One proton and seven neutrons in the 0g9/2 shell with an attraction in J = 1 pairs alone: bounds on the lowest I = 8, T = 3 level

One proton and seven neutrons occupy one j = 9/2 orbit, a finite basis of 20 states. In MeV,
H = −n₁,
where n_J counts the pairs of angular momentum J = 0, …, 9 (isospin 1 for even J, 0 for odd). The lowest level thus has as many J = 1 pairs as its quantum numbers permit. Bound E, the lowest of the seven levels with total spin I = 8 and isospin T = 3.

After allowing for any numerical error, bounds are rounded outwards (lower ones down, upper ones up). Gaps and percentages come from the printed numbers.

⟨H⟩ depends only on the mean n_J ≥ 0, so minimizing it under any conditions that every state obeys bounds E from below. There are 8·7/2 = 28 pairs, so E ≥ 28·(−1) = −28. Written as a sum over pairs, T² fixes Y = n₀ + n₂ + n₄ + n₆ + n₈ at T(T + 1)/2 + 3·8·6/8 = 24. Likewise I² fixes X = 2 n₁ + 6 n₂ + 12 n₃ + 20 n₄ + 30 n₅ + 42 n₆ + 56 n₇ + 72 n₈ + 90 n₉ at I(I + 1) + 8·6·j(j + 1) = 72 + 1188 = 1260. These sum rules give −4.00, at n₁ = 4, n₆ = 238/15 and n₈ = 122/15.

The square of the rank-k multipole operator (k = 2, …, 9) can't be negative. Recoupled into pairs, it is G_k = 8 + 2 Σ R_k(J) n_J ≥ 0, with R_k(J) = −10(−1)^J{9/2 9/2 J; 9/2 9/2 k} (a 6j symbol). The isovector one (k ≥ 1) is G′_k = 24 + 2 (Σ_(J even) − 3 Σ_(J odd)) R_k(J) n_J ≥ 0. The SO(5) quasi-spin Casimir gives n₀ = [(8 − v)(18 − v)/4 + t(t + 1) − 12]/10 at seniority v and reduced isospin t. State counting allows (v, t) = (2, 1), (4, 2) and (4, 1), with n₀ = 7/5, 4/5 and 2/5, so 2/5 ≤ n₀ ≤ 7/5.

Of these 19 inequalities the minimum violates seven. Each step imposes the violated one that raises the bound most. Only the closest runners-up are named, and bounds come from the unrounded minima.
1. G₃ = 8 − (6006 n₀ + 4550 n₁ + 2093 n₂ − 555 n₃ − 2429 n₄ − 2709 n₅ − 1120 n₆ + 1568 n₇ + 2940 n₈ − 1764 n₉)/3003 is −0.106 there. Imposing G₃ ≥ 0 gives E ≥ −3.99, at n₁ ≈ 3.983, n₆ ≈ 15.918, n₈ ≈ 8.082 and n₉ ≈ 0.01741. In its place, G₂ (which was −3.3) would give no gain, G₅ (which was −2.9) would give no gain and G₆ (which was −5.7) would give no gain.
2. G₅ = 8 − (858 n₀ + 338 n₁ − 247 n₂ − 387 n₃ − 17 n₄ + 339 n₅ + 104 n₆ − 376 n₇ + 204 n₈ − 36 n₉)/429 is −2.84 there. Imposing G₅ ≥ 0 gives E ≥ −2.96, at n₁ ≈ 2.96, n₂ ≈ 1.29, n₆ ≈ 14.91, n₇ ≈ 1.04 and n₈ ≈ 7.80. In its place, G′₂ (which was −15) would give −3.02, n₀ ≥ 2/5 would give −3.71 and G₆ (which was −5.7) would give −3.71.
3. Imposing n₀ ≥ 2/5 gives E ≥ −2.54, at n₀ = 2/5, n₁ = 38/15, n₂ ≈ 1.19, n₆ = 940/63, n₇ = 22/15 and n₈ = 262/35. In its place, G₂ (which was −3.4) would give no gain.
4. G₂ = 8 + (66 n₀ + 58 n₁ + 43 n₂ + 23 n₃ + n₄ − 19 n₅ − 32 n₆ − 32 n₇ − 12 n₈ + 36 n₉)/33 is −3.8 there. Imposing G₂ ≥ 0 gains nothing, but moves the minimum to n₀ = 2/5, n₁ = 38/15, n₂ = 8/33, n₄ ≈ 4.61, n₆ ≈ 9.02, n₇ = 22/15 and n₈ ≈ 9.72.
Now all 19 hold. The linear program's multipliers give a certificate, in which no term after the first is negative in this sector. Using Σ n_J = 28,
H = −38/15 + (13/63) n₃ + (65/99) n₅ + (13/180) G₃ + (13/36) G₅ + (35/33) (n₀ − 2/5) + (14/33) (Y − 24) + (1/165) (X − 1260) ≥ −38/15.
Leaving out one group at a time, the linear program falls to −3.88 without the odd-rank G_k and to −2.90 without seniority, and can spare the G′_k or the even-rank G_k.

Trial states in this sector bound E from above. One of greatest G₂, with n_J ≈ 1.04, 0.36, 2.97, 0.49, 4.87, 0.50, 5.91, 0.79, 9.22, 1.85, gives E ≤ −0.36. The best I = 8, T = 3 vector in 31 determinants (30 ms), with n_J ≈ 0.58, 0.70, 2.44, 0.24, 4.64, 0.62, 7.50, 1.23, 8.84, 1.22, gives E ≤ −0.69. The best vector's excess of 1.85 MeV over −2.54 comes from the certificate's terms (multiplier times value in the unrounded state), led by (13/36)·2.75 for G₅ (54%), (65/99)·0.621 for n₅ (22%), (35/33)·0.184 for (n₀ − 2/5) (11%), (13/180)·2.65 for G₃ (10%) and (13/63)·0.236 for n₃ (3%).

For O of the form a†a†a† (T1) or a†a†a (T2), the three-body terms of O†O + OO† ≥ 0 cancel, which leaves 49 matrix conditions on the n_J, of size ≤ 10. Another minimum of the linear program violates 13, above all T2 at rank 5/2 and isospin 1/2. That one implies −26 n₀ − 82 n₁ + 71 n₂ + 9 n₃ + 8 n₄ + 62 n₅ − 10 n₆ + 93 n₇ − 7 n₈ − 31 n₉ ≥ 0, where step 4 has −186, and this cut alone gives −1.89. With all 49, a minimum (uncertified) has n_J ≈ 0.40, 1.46, 1.89, 0.12, 4.29, 0.29, 8.26, 1.42, 9.16, 0.71.
conditions | E ≥ | gap | time
sum rules | −4.00 | 331% | <1 ms
linear program | −2.54 | 185% | 4 ms
+ T1 | −2.52 | 183% | 40 ms
+ T2 | −1.46 | 77% | 0.1 s
Gaps to the upper bound are shares of the 1 MeV spread of the pair energies. So −1.46 ≤ E ≤ −0.69 MeV, with the lower bound from the T2 row, whose own certificate isn't printed.

For 8 nucleons and I = 8, each isospin has its own value of Y, and so its own two lower bounds and upper bound:
T | levels | linear program | + T1, T2 | E ≤
0 | 70 | −4.11 | −2.96 | −2.18
1 | 100 | −3.93 | −2.80 | −1.94
2 | 49 | −3.48 | −2.25 | −1.56
3 | 7 | −2.54 | −1.46 | −0.69
4 | 1 | 0.00 | 0.00 | 0.01
The best trial state has T = 0, but these figures don't exclude T = 1 or 2 as the lowest.